Completing the square for a quartic potential in three dimensions

(a) A particle in three dimensions has H = −∇² + V with V = 9r⁴ (ħ²/2m = 1). E₀ is its lowest energy with angular momentum ℓ = 1. Bound E₀ from below by factorizing H, and from above by a trial state.
(b) As in (a), with ℓ = 3.

Bounds are rounded outwards (lower ones down, upper ones up). Gaps, and the percentages by which bounds miss, come from the rounded numbers as printed.

(a) Writing ψ = rYf(r), with Y a spherical harmonic, makes f a radial function in 5 dimensions, with ∇²f = f″ + 4f′/r and weight r⁴.

For real W(r), integrating ‖f′ + Wf‖² by parts gives H = A†A + U, with A = d/dr + W and U = V + div W − W², where div W = W′ + 4W/r (it is enough to treat f that vanish near r = 0). As A†A ≥ 0, E₀ ≥ inf U, and a number lies under U if the difference can be written with no negative term.

With W = ar, U = 9r⁴ − a²r² + 5a, and inf U is largest near a = 3.56. For W = 7r/2,
  div W = 35/2 and W² = 49r²/4
  U = 9r⁴ − 49r²/4 + 35/2
  U − 53/4 = 9r⁴ − 49r²/4 + 17/4 = 9(r² − 49/72)² + 47/576 ≥ 0
so E₀ ≥ 53/4 = 13.25.

With W = br² + a, U = (9 − b²)r⁴ − 2abr² + 6br − a² + 4a/r, and inf U is largest near a = 1.12 and b = 2.95. For W = 35r²/12 + 7/6,
  div W = 35r/2 + 14/(3r) and W² = 1225r⁴/144 + 245r²/36 + 49/36
  U = 71r⁴/144 − 245r²/36 + 35r/2 − 49/36 + 14/(3r)
  r(U − 5131/360) = 71r⁵/144 − 245r³/36 + 35r²/2 − 5621r/360 + 14/3 = (r − 4/5)²[(r − 2)²(71r/144 + 137/180) + 2(r − 359/300)² + 95841/80000] + (2963/5760)(r − 12/25)² ≥ 0
so E₀ ≥ 5131/360 > 14.25.

Upper bound. The mean energy of any trial state is at least E₀. The state f = e^(−ar²/2) has ⟨rⁿ⁺²⟩/⟨rⁿ⟩ = (n + 5)/(2a), and kinetic energy 5a/2. So ⟨H⟩ = 5a/2 + 315/(4a²), which has a minimum near a = 3.98, and a = 4 gives E₀ ≤ 10 + 315/64 = 955/64 < 14.93.

A more flexible state does better. Take f = (1 + 3r²/2)φ with φ = e^(−21r²/8), so that f′/φ = −63r³/8 − 9r/4. Averaging over the normalized φ², ⟨rⁿ⁺²⟩/⟨rⁿ⟩ = 2(n + 5)/21, so ⟨r²⟩ = 10/21, ⟨r⁴⟩ = 20/63, ⟨r⁶⟩ = 40/147 and ⟨r⁸⟩ = 880/3087. Then
  norm = ⟨9r⁴/4 + 3r² + 1⟩ = 5/7 + 10/7 + 1 = 22/7
  kinetic = ⟨3969r⁶/64 + 567r⁴/16 + 81r²/16⟩ = 135/8 + 45/4 + 135/56 = 855/28
  potential = ⟨81r⁸/4 + 27r⁶ + 9r⁴⟩ = 1980/343 + 360/49 + 20/7 = 5480/343
and E₀ ≤ (855/28 + 5480/343)/(22/7) = 63815/4312 < 14.80.

So 14.25 ≤ E₀ ≤ 14.80, a gap of 3.7% of the height above the bottom of the well. Numerically (uncertified) E₀ ≈ 14.786. On the same scale the lower bounds 13.25 and 14.25 miss it by 10% and 3.6%, and the upper bounds 14.93 and 14.80 by 0.97% and 0.095%. In the numerical state, and for the last W, ⟨A†A⟩ makes up 6% of E₀ − 5131/360 and ⟨U − 5131/360⟩ the other 94%.

(b) Writing ψ = r³Yf(r), with Y a spherical harmonic, makes f a radial function in 9 dimensions, with ∇²f = f″ + 8f′/r and weight r⁸.

For real W(r), integrating ‖f′ + Wf‖² by parts gives H = A†A + U, with A = d/dr + W and U = V + div W − W², where div W = W′ + 8W/r (it is enough to treat f that vanish near r = 0).

With W = ar, U = 9r⁴ − a²r² + 9a, and inf U is largest near a = 4.33. For W = 9r/2,
  div W = 81/2 and W² = 81r²/4
  U = 9r⁴ − 81r²/4 + 81/2
  U − 1863/64 = 9r⁴ − 81r²/4 + 729/64 = 9(r² − 9/8)² ≥ 0
so E₀ ≥ 1863/64 > 29.109.

With W = br² + a, U = (9 − b²)r⁴ − 2abr² + 10br − a² + 8a/r, and inf U is largest near a = 1.51 and b = 2.96. For W = 44r²/15 + 23/15,
  div W = 88r/3 + 184/(15r) and W² = 1936r⁴/225 + 2024r²/225 + 529/225
  U = 89r⁴/225 − 2024r²/225 + 88r/3 − 529/225 + 184/(15r)
  r(U − 153/5) = 89r⁵/225 − 2024r³/225 + 88r²/3 − 7414r/225 + 184/15 = (r − 1)²[(r − 2)²(89r/225 + 178/75) + 23r/225 + 8687/9900] + (2809/1100)(r − 137/159)² ≥ 0
so E₀ ≥ 153/5 = 30.6.

Upper bound. Take f = φ = r e^(−11r²/4), so that f′/φ = 1/r − 11r/2. Averaging over the normalized φ², ⟨rⁿ⁺²⟩/⟨rⁿ⟩ = (n + 11)/11, so ⟨1/r²⟩ = 11/9, ⟨r²⟩ = 1 and ⟨r⁴⟩ = 13/11. Then
  kinetic = ⟨121r²/4 − 11 + 1/r²⟩ = 121/4 − 11 + 11/9 = 737/36
  potential = ⟨9r⁴⟩ = 117/11
and E₀ ≤ 737/36 + 117/11 = 12319/396 < 31.109.

A more flexible state does better. Take f = (1 + 8r²/3)φ with φ = e^(−3r²), so that f′/φ = −16r³ − 2r/3. Averaging over the normalized φ², ⟨rⁿ⁺²⟩/⟨rⁿ⟩ = (n + 9)/12, so ⟨r²⟩ = 3/4, ⟨r⁴⟩ = 11/16, ⟨r⁶⟩ = 143/192 and ⟨r⁸⟩ = 715/768. Then
  norm = ⟨64r⁴/9 + 16r²/3 + 1⟩ = 44/9 + 4 + 1 = 89/9
  kinetic = ⟨256r⁶ + 64r⁴/3 + 4r²/9⟩ = 572/3 + 44/3 + 1/3 = 617/3
  potential = ⟨64r⁸ + 48r⁶ + 9r⁴⟩ = 715/12 + 143/4 + 99/16 = 4873/48
and E₀ ≤ (617/3 + 4873/48)/(89/9) = 44235/1424 < 31.064.

So 30.600 ≤ E₀ ≤ 31.064, a gap of 1.5% of the height above the bottom of the well. Numerically (uncertified) E₀ ≈ 31.0419. On the same scale the lower bounds 29.109 and 30.600 miss it by 6.2% and 1.4%, and the upper bounds 31.109 and 31.064 by 0.22% and 0.071%. In the numerical state, and for the last W, ⟨A†A⟩ makes up 3% of E₀ − 153/5 and ⟨U − 153/5⟩ the other 97%.